Free energy of the spin-½ transverse-field Ising antiferromagnet on the stacked square–octagon lattice with two types of bond at T = 3

The infinite stacked square–octagon lattice has sites A, B, C and D in each cell (x,y,z). With a bare letter meaning cell 0, the bonds of type 1 are the translates of A–B, A–C, A–D(0,−1,0), B–C(−1,0,0), B–D and C–D; those of type 2 are the translates of A–A(0,0,1), B–B(0,0,1), C–C(0,0,1) and D–D(0,0,1). Each site has Pauli matrices X, Y, Z, and H is the sum of XᵢXⱼ over bonds of type 1, (1/2) XᵢXⱼ over bonds of type 2 and −2 Zᵢ over sites. Bound f = −T ln tr e^(−H/T) per site.

Bounds are rounded outwards (lower ones down, upper ones up). Gaps and their scale Δ come from the printed numbers, and Δ is rounded up.

Cover the lattice with copies of a tile of N sites. The product of their Gibbs states gives Nf ≤ −T ln tr e^(−H_tile/T) + ⟨cut bonds⟩ (Gibbs–Bogoliubov).

The tile 1 = A, 2 = B, 3 = C, 4 = D has these levels.
even number of ↓: the characteristic polynomial has the factor E⁴ − 80E² + 512, and the levels are −8.543, −2.649, 0 (×4), 2.649, 8.543
odd number of ↓: −2 − 2√5, −4 (×2), 2 − 2√5, −2 + 2√5, 4 (×2), 2 + 2√5
With them unrounded, the trace is e^(2.85) + e^(2.16) + 2e^(4/3) + e^(0.88) + e^(0.82) + … ≈ 43.735, and the cut bonds average zero, so f ≤ −2.8336.

These are the bounds from the tiles found to keep the most squared coupling, with times that leave out that search.
N | bonds kept | f ≤ | time
4 | 4 of 10 | −2.8336 | <0.01 s
8 | 12 of 20 | −2.8532 | 0.02 s

Now order the sites by z, then y, then x, then letter. Give each a shield, a few earlier sites, and let h be its bonds to earlier sites plus its field. By strong subadditivity, f is at least the mean over sites of ⟨h⟩ − T[S(site and shield) − S(shield)]. Each term alone is at least −T ln λmax(R), where R is e^(−h/T) traced over the site.
A has the earlier neighbours D(0,−1,0), A(0,0,−1), and R has eigenvalues 2.491 (×2), 2.736 (×2). Its shield then grows by C(−1,0,0), C(0,0,−1).
B has the earlier neighbours A, C(−1,0,0), B(0,0,−1), and R has eigenvalues 2.491 (×4), 2.736 (×2), 3.251 (×2). Its shield then grows by D(0,0,−1).
C has the earlier neighbours A, C(0,0,−1), and R has eigenvalues 2.491 (×2), 2.736 (×2). Its shield then grows by B, B(1,0,−1).
D has the earlier neighbours C, B, D(0,0,−1), and R has eigenvalues 2.491 (×4), 2.736 (×2), 3.251 (×2). Its shield then grows by A(0,1,−1).
So −(3/4) ln(2.736 × 3.251 × 2.736 × 3.251) gives f ≥ −3.28. The Markov entropy decomposition instead minimizes that mean over density matrices that agree wherever their images under H's symmetries overlap, with shields grown to k sites. Its gap to the best tiling's f ≤ −2.8532 is given relative to Δ = 0.927, the most that the best lower bound lets f lie below −T ln 2.
k | unknown averages | f ≥ | gap/Δ | time
2 | 96 | −3.1508 | 32% | 0.2 s
3 | 182 | −3.0680 | 23% | 0.3 s
4 | 704 | −3.0060 | 16% | 2 s

These are some uncertified averages in the density matrices that attain those bounds, with a dash where none of them holds the sites.
average | k = 2 | k = 3 | k = 4
⟨XX⟩ on A, B | −0.459 | −0.394 | −0.381
⟨XX⟩ on A, D(0,−1,0) | −0.457 | −0.418 | −0.403
⟨XX⟩ on A, A(0,0,1) | −0.451 | −0.416 | −0.308
⟨Z⟩ on A | 0.449 | 0.479 | 0.494
⟨XX⟩ on A, C(−1,0,0) | 0.799 | 0.420 | 0.393
⟨XX⟩ on D(0,−1,0), A(0,0,−1) | 0.809 | 0.686 | 0.364
⟨XX⟩ on D(0,−1,0), C(−1,0,0) | – | −0.755 | −0.649
⟨XX⟩ on A(0,0,−1), C(−1,0,0) | – | −0.742 | −0.580
⟨XX⟩ on A, B(0,0,−1) | 0.805 | 0.611 | 0.362

With translations as the only lattice symmetry, k = 3 gives −3.0821. For comparison, the high-temperature series −T ln 2 − (23/8)T⁻¹ + (203/64)T⁻³ is no bound. It is set beside the bounds on f here.
T | k = 3 ≥ | tiles ≤ | series
12 | −8.588 | −8.529 | −8.556
6 | −4.694 | −4.574 | −4.623
3 | −3.068 | −2.853 | −2.920
3/2 | −2.594 | −2.293 | −2.017
3/4 | −2.532 | −2.182 | 3.165